Band bottom of a tetragonal array of antidots with space group P4₃

A particle in the infinite continuum has H = −∇²/(4π²) + V. The cell is spanned by perpendicular vectors of lengths 1, 1 and 1.25. With centres in fractional coordinates, V = 0.8 in cubes of side 0.4 (parallel to the axes) centred at (1/8, 0.4, 0), (0.4, 7/8, 1/4), (0.6, 1/8, 3/4) and (7/8, 0.6, 1/2); and V = 0 elsewhere. Bound its least energy E₀.

Bounds are rounded outwards (lower ones down, upper ones up), and each term in a sum's upper bound is rounded up. Percentage widths come from the printed numbers.

The cubes fill f = 4×0.4³/1.25 ≈ 0.2048 of the cell. So ⟨V⟩ ≈ 0.16384, its variance is σ² ≈ 0.10423, and 0 ≤ E₀ ≤ 0.1639. Wave vectors are listed in the reciprocal basis, so exp(2πi G·r) is periodic for integers G = (h, j, l), and |G|² = h² + j² + 0.64l². The ground state is periodic, and every wave but the constant has kinetic energy t = |G|² ≥ 0.64. Temple's bound is ⟨V⟩ − σ²/(0.64 − ⟨V⟩) ≥ −0.056, no better than min V. Capping all those t at 0.64 lowers H to 0.64 + V minus 0.64 times the projector on the constant. So E is a lower bound if 0.64 + V − E is positive, with harmonic mean at least 0.64. At E = 0.0769 that mean is 1/(0.2048/1.3631 + 0.7952/0.5631) ≈ 0.64003.

The Fourier coefficients are V(G) = V f F S, where F is the product of sin x/x at x = π × side × each Cartesian component of G, and S is the mean of exp(−2πi G·r) over the centres. Let w sum |V(G)|² over a set of equivalent G, so that by Parseval the w total σ². Among the first shells, it vanishes for (0, 0, 1) and (0, 0, 2). Off the constant, H ≥ t, so by the Schur complement any E below 0.64 with Σ w/(t − E) ≤ ⟨V⟩ − E is a lower bound. Try E = 0.1255, with F and w calculated from unrounded values:

G | count | t | F | S | w | w/(t − 0.1255) ≤
(1, 0, 0) | 4 | 1 | 0.757 | −0.051 | 0.0001597 | 0.00019
(1, 0, 1) | 8 | 1.64 | 0.636 | −0.294 − 0.354i | 0.018340 | 0.01211
(1, 1, 0) | 4 | 2 | 0.573 | −0.572 | 0.0115285 | 0.00616
(1, 1, 1) | 8 | 2.64 | 0.481 | −0.494 + 0.078i | 0.012424 | 0.00495
(1, 0, 2) | 8 | 3.56 | 0.341 | 0.758 | 0.014315 | 0.00417
(2, 0, 0) | 4 | 4 | 0.234 | 0.155 | 0.0001402 | 0.00004

The remaining 0.04732, or 45% of σ², has t ≥ 4.56 and adds at most 0.01068. The total, 0.03830, is under ⟨V⟩ − E ≥ 0.03833, so E₀ ≥ 0.1255, which beats 0.0769.

Now keep all waves below t = Λ, and write [g] for a function's matrix in them. Schur's bound subtracts ([V²] − [V]²)/(Λ − E) from [V]. Capping the kinetic energy at Λ replaces [V] by [1/(Λ + V − E)]⁻¹ − Λ + E, since a positive g is at least [1/g]⁻¹. Either way, E is a lower bound if t plus that matrix has no eigenvalue below E.

waves | Λ | Ritz (upper) | Schur | capped | width/(⟨V⟩ − E₀) | time
1 | 0.640 | 0.164 | 0.000 | 0.076 | 342% | 3 ms
19 | 2.56 | 0.148 | 0.122 | 0.126 | 85% | 5 ms
41 | 4.56 | 0.1407 | 0.1321 | 0.1328 | 31% | 6 ms
139 | 9.64 | 0.1392 | 0.1359 | 0.1360 | 12% | 43 ms
399 | 18.2 | 0.13819 | 0.13719 | 0.13722 | 3.8% | 0.6 s
1011 | 33.4 | 0.13810 | 0.13761 | 0.13762 | 1.9% | 8.7 s

So 0.13762 ≤ E₀ ≤ 0.13810. The table's percentages take ⟨V⟩ − E₀ as 0.02574. From 139 waves on, the width falls about as Λ^−1.5. The Ritz state has kinetic energy 0.022, and 14% of its weight in the cubes, which fill 20%.

Second-order perturbation theory has Σw/t ≈ 0.000160 + 0.011183 + 0.005764 + 0.004706 + 0.004021 + 0.000035, plus at most 0.01038. Its energy, in [0.1275, 0.1380], isn't placed on either side of E₀ by these bounds.

At other strengths:

V scaled by | ⟨V⟩ | capped, one wave | E₀ from 399 waves
−1 | −0.1638 | −0.4136 | [−0.1989, −0.1973]
0.25 | 0.0410 | 0.0324 | [0.03911, 0.03919]
1 | 0.1638 | 0.0769 | [0.13722, 0.13819]
4 | 0.6554 | 0.1125 | [0.3603, 0.3697]